Necessary and sufficient conditions for the well r e^(−r) + r e^(−2r) to bind

In the continuum in three dimensions, H = −∇² − g v(r) (ħ = 1, mass ½), with v(r) = r e^(−r) + r e^(−2r). For angular momenta ℓ = 0, 1, 2, 3, 5, 6 and 12, bound the coupling at which the first bound state appears.

Bounds and their coefficients are rounded outwards (lower bounds down, sufficient couplings up). The table of lower bounds and the errors come from the printed numbers.

With t = ln r and λ = ℓ + ½, a sector binds exactly when some w(t), which stands for √r times the radial function, has ∫(w′² + λ²w²) dt < g∫q w² dt, where q = r²v. Hölder's inequality and the sharp Sobolev inequality on the line then require g^p I(p) ≥ C(2λ)^(2p−1), with I(p) = ∫q^p dt and C = p^p Γ(p)²/((p − 1)^(p−1) Γ(2p)) (Glaser–Martin–Grosse–Thirring). p = 1 is Bargmann's condition.

I(1) = ∫ [r²e^(−r) + r²e^(−2r)] dr = 2 + 1/4 = 9/4 = 2.25, so g ≥ 8λ/9
I(5/4) = ∫ r^(3/2) (r e^(−r) + r e^(−2r))^(5/4) dr ≈ 2.18747, so g ≥ 1.3785λ^(6/5)
I(3/2) = ∫ r²(r e^(−r) + r e^(−2r))^(3/2) dr ≈ 2.17330, so g ≥ 1.5220λ^(4/3)
I(2) = ∫ [r⁵e^(−2r) + 2r⁵e^(−3r) + r⁵e^(−4r)] dr = 15/8 + 80/243 + 15/512 = 277885/124416 ≈ 2.23351, so g ≥ 1.5452λ^(3/2)
I(3) = ∫ [r⁸e^(−3r) + 3r⁸e^(−4r) + 3r⁸e^(−5r) + r⁸e^(−6r)] dr = 4480/2187 + 945/2048 + 24192/390625 + 35/8748 ≈ 2.57583, so g ≥ 1.4086λ^(5/3)
I(4) = ∫ [r¹¹e^(−4r) + 4r¹¹e^(−5r) + 6r¹¹e^(−6r) + 4r¹¹e^(−7r) + r¹¹e^(−8r)] dr ≈ 3.15537, so g ≥ 1.2874λ^(7/4)
I(6) = ∫ [r¹⁷e^(−6r) + 6r¹⁷e^(−7r) + 15r¹⁷e^(−8r) + 20r¹⁷e^(−9r) + 15r¹⁷e^(−10r) + 6r¹⁷e^(−11r) + r¹⁷e^(−12r)] dr ≈ 5.16209, so g ≥ 1.1349λ^(11/6)
p → ∞ is Hardy's bound. q peaks at r ≈ 2.84, where dq/dr = −r²(r − 3)e^(−r) − r²(2r − 3)e^(−2r) vanishes, and q ≤ 1.4166 gives g ≥ 0.70591λ².

The resulting lower bounds on g are:
ℓ | p = 1 | 5/4 | 3/2 | 2 | 3 | 4 | 6 | ∞
0 | 0.444 | 0.600 | 0.6040 | 0.546 | 0.443 | 0.382 | 0.318 | 0.176
1 | 1.33 | 2.24 | 2.61 | 2.838 | 2.768 | 2.61 | 2.38 | 1.58
2 | 2.22 | 4.13 | 5.16 | 6.10 | 6.486 | 6.39 | 6.08 | 4.41
3 | 3.11 | 6.19 | 8.08 | 10.1 | 11.36 | 11.530 | 11.28 | 8.64
5 | 4.88 | 10.6 | 14.7 | 19.9 | 24.1 | 25.43 | 25.839 | 21.3
6 | 5.77 | 13.0 | 18.4 | 25.6 | 31.8 | 34.0 | 35.099 | 29.8
12 | 11.1 | 28.5 | 44.1 | 68.2 | 94.8 | 106 | 116.4 | 110

Martin's s-wave condition is g² ∫v dr ∫r²v dr ≥ 1. Here ∫v dr = 1 + 1/4 = 5/4 = 1.25 and ∫r²v dr = 6 + 3/8 = 51/8 = 6.375, so g ≥ 0.354.

Any trial w gives a sufficient coupling, the left side's integral over the right's. Calogero's has a kink at r = R, and the Sobolev optimizers are smooth.
ℓ = 0: √min(r/R, R/r) with R = 2.6 gives 1/1.4366, or 0.697. √sech(ln(r/2.5)) gives (3π/8)/1.91865, or 0.6141.
ℓ = 1: min(r/R, R/r)^(3/2) with R = 2.7 gives 3/0.78083, or 3.85. sech(3 ln(r/2.6)/2) gives 4/1.39347, or 2.871.
ℓ = 2: min(r/R, R/r)^(5/2) with R = 2.8 gives 5/0.52013, or 9.62. sech²(5 ln(r/2.7)/4) gives 8/1.22939, or 6.5073.
ℓ = 3: min(r/R, R/r)^(7/2) with R = 2.8 gives 7/0.38597, or 18.2. sech³(7 ln(r/2.7)/6) gives (64/5)/1.107725, or 11.5553.
ℓ = 5: min(r/R, R/r)^(11/2) with R = 2.9 gives 11/0.25211, or 43.7. sech⁵(11 ln(r/2.7)/10) gives (512/21)/0.941688, or 25.891.
ℓ = 6: min(r/R, R/r)^(13/2) with R = 2.9 gives 13/0.21455, or 60.6. sech⁵(13 ln(r/2.8)/10) gives (6656/231)/0.819086, or 35.179.
ℓ = 12: min(r/R, R/r)^(25/2) with R = 2.7 gives 25/0.11250, or 223. sech⁸(25 ln(r/2.8)/16) gives (163840/2431)/0.557757, or 120.84.

A validated node count gives the true thresholds, and relative errors are measured from the middle of its interval. The table has them for the better upper bound and for the best finite p above. Its last columns share out the latter's loss, unless that is negligible, between the two inequalities, in the true state (uncertified).
ℓ | between | upper bound's error | p | its error | Hölder's share | Sobolev's
0 | 0.61133 and 0.61134 | 0.45% | 3/2 | 1.2% | 77% | 23%
1 | 2.8598 and 2.8599 | 0.39% | 2 | 0.76% | 67% | 33%
2 | 6.50170 and 6.50171 | 0.086% | 3 | 0.24% | 76% | 24%
3 | 11.54809 and 11.54810 | 0.062% | 4 | 0.16% | 73% | 27%
5 | 25.8679 and 25.8680 | 0.089% | 6 | 0.11% | 64% | 36%
6 | 35.1437 and 35.1438 | 0.10% | 6 | 0.13% | 62% | 38%
12 | 120.440 and 120.441 | 0.33% | 6 | 3.4% | 52% | 48%